Lehmann's bounds on two ¹Σ⁺ levels of CB⁹⁺ at R = 0.3 bohr

Two electrons move in the continuum around fixed nuclei: C and B are a distance R apart, where R = 0.3. In atomic units Ĥ = h₁ + h₂ + 1/r₁₂, with h = −∇²/2 − 6/r_C − 5/r_B. Energies omit the nuclear repulsion, 30/0.3 = 100. The point group is C∞v, of whose rotations about the z axis only multiples of 45° are used to sort the states. In the sector ¹Σ⁺ (totally symmetric), the levels are E₀ ≤ E₁ ≤ …, with each multiplet counted once. Enclose the lowest few together.

Energy bounds are rounded outwards (lower ones and ρ down, upper ones up), and certified gaps are rounded up. The height above E₀ and its percentage come from the printed bounds.

The states of h below −5.1 are counted by the eigenvalues above 1 of its Birman–Schwinger kernel. Expanding that in 1300 Sturmians, with a bound on the rest, shows that eigenvalue number 15 is at most 0.904, so there are only 14: 6×σ + 3×π + δ. Gaussian orbitals |i⟩ approximate those, and 3×π + 3×σ + δ more allow for correlation. Bounds on their residuals prove h ≥ Σ eᵢ|i⟩⟨i| − 5.1(1 − P), where P projects on all 25. These are the main ones used below, with their radius about the centre of charge, their mean inverse distance from each kind of centre (which shows where they sit) and their e:

orbital | √⟨r²⟩ | ⟨1/r_C⟩ | ⟨1/r_B⟩ | e
1σ | 0.255 | 5.75 | 4.70 | −36.571
2σ | 0.405 | 3.75 | 4.12 | −19.225
3σ | 0.769 | 1.91 | 1.75 | −11.526
4σ | 1.1 | 1.41 | 1.48 | −7.623
5σ | 0.97 | 1.32 | 1.33 | −6.985
6σ | 1.6 | 0.95 | 0.90 | −5.584

Without repulsion a configuration has its bare energy, the sum of its e. A state with an electron outside P is only known to lie above −36.571 − 5.1 = −41.671, a ceiling on every bound from these orbitals. Bazley's projection restores part of the repulsion: by Cauchy–Schwarz, 1/r₁₂ is at least the operator that is (Q r₁₂ Q)⁻¹ on a set Q of configurations and 0 elsewhere, so that replacement lowers every level.

Alone in Q, a configuration is lifted by 1/⟨r₁₂⟩, which is less than its true ⟨1/r₁₂⟩, while the others stay at their bare energies. The lowest few are:

sector | configuration | bare | ⟨r₁₂⟩ | bare + 1/⟨r₁₂⟩ | ⟨1/r₁₂⟩
¹Σ⁺ | (1σ)² | −36.571 − 36.571 = −73.142 | 0.3259 | −70.07 | 4.05
¹Σ⁺ | 1σ 2σ | −36.571 − 19.225 = −55.796 | 0.3729 | −53.11 | 3.73
¹Σ⁺ | 1σ 3σ | −36.571 − 11.526 = −48.097 | 0.7455 | −46.76 | 1.85
¹Σ⁺ | 1σ 4σ | −36.571 − 7.623 = −44.194 | 1.035 | −43.23 | 1.35
¹Σ⁺ | 1σ 5σ | −36.571 − 6.985 = −43.556 | 0.9335 | −42.48 | 1.32
¹Σ⁺ | 1σ 6σ | −36.571 − 5.584 = −42.155 | 1.493 | −41.49 | 0.928
¹Σ⁺ | (2σ)² | −19.225 − 19.225 = −38.450 | 0.5093 | −36.49 | 2.76

That projection supplies a ρ ≤ Eₙ. Take the lowest n Ritz functions ψ of K correlated Gaussians, with upper bounds λ and residuals r = (Ĥ − λ)ψ. If their matrix of (Ĥ − x)(Ĥ − ρ) has k negative eigenvalues, then at least k levels lie between x and ρ, so Eₙ₋ₖ > x. That is Lehmann's bound. Even with half its kinetic energy, h is certified to stay above −55. So with T the electrons' kinetic energy and any s > 0, Ĥ + c ≥ (T + s)/2 for c = 110 + s/2. Dividing the product by Ĥ + c gives a weighted bound, in which (ρ + c)μ takes the place of ‖r‖² when x is near λ, for a certified μ ≥ 2⟨r|(T + s)⁻¹|r⟩. For comparison, "one by one" estimates the gap from applying that to single functions from the top down, each taking as its ρ the better of the result for the level above and Bazley's bound on it.

¹Σ⁺ has 9·10/2 (σ⊗σ) + 6·7/2 (π⊗π) + 2·3/2 (δ⊗δ) = 69 configurations. With Q made from the lowest orbitals:

orbitals | size of Q | E₀ ≥ | E₁ ≥ | E₂ ≥
1 | 1 | −70.074 | −55.796 | −48.097
2 | 3 | −69.998 | −53.104 | −48.097
4 | 4 | −69.975 | −53.104 | −48.097
5 | 7 | −69.897 | −53.103 | −46.685
7 | 16 | −69.881 | −52.990 | −46.677
14 | 28 | −69.852 | −52.983 | −46.618
19 | 41 | −69.772 | −52.725 | −46.599
25 | 69 | −69.469 | −52.537 | −46.402

Take n = 2, ρ = −46.41, s = 20 and c = 120. In brackets is each Ritz value's gap to its weighted lower bound, with both rounded outwards:

K | λ₀ | λ₁ | seconds
8 | −68.803 (2.806) | −51.556 (13.744) | 0.3
16 | −69.104 (0.754) | −52.073 (4.123) | 0.7
32 | −69.175 (0.164) | −52.209 (0.794) | 1.4
64 | −69.192 (0.018) | −52.236 (0.091) | 3.2
128 | −69.1946 (0.0016) | −52.2388 (0.0085) | 8.7
256 | −69.19477 (0.00014) | −52.2390 (0.0013) | 31

At K = 256, the certified gaps compare with the estimates from the matrix's diagonal alone:

level | ‖r‖²/(ρ − λ) | unweighted gap | μ(ρ + c)/(ρ − λ) | weighted gap | one by one
E₀ | 10.8/22.78477 ≈ 0.47 | 0.48 | 4.03×10⁻⁵·73.59/22.78477 ≈ 0.00013 | 0.00014 | 0.00016
E₁ | 10.1/5.8290 ≈ 1.7 | 1.8 | 9.07×10⁻⁵·73.59/5.8290 ≈ 0.0011 | 0.0013 | 0.0011

level | leading configurations (uncertified) | best enclosure | height above E₀
E₀ | (1σ)² over 99% | [−69.19491, −69.19477] | —
E₁ | 1σ 2σ 99% | [−52.2403, −52.2390] | [16.95447, 16.95591] (±0.0042%)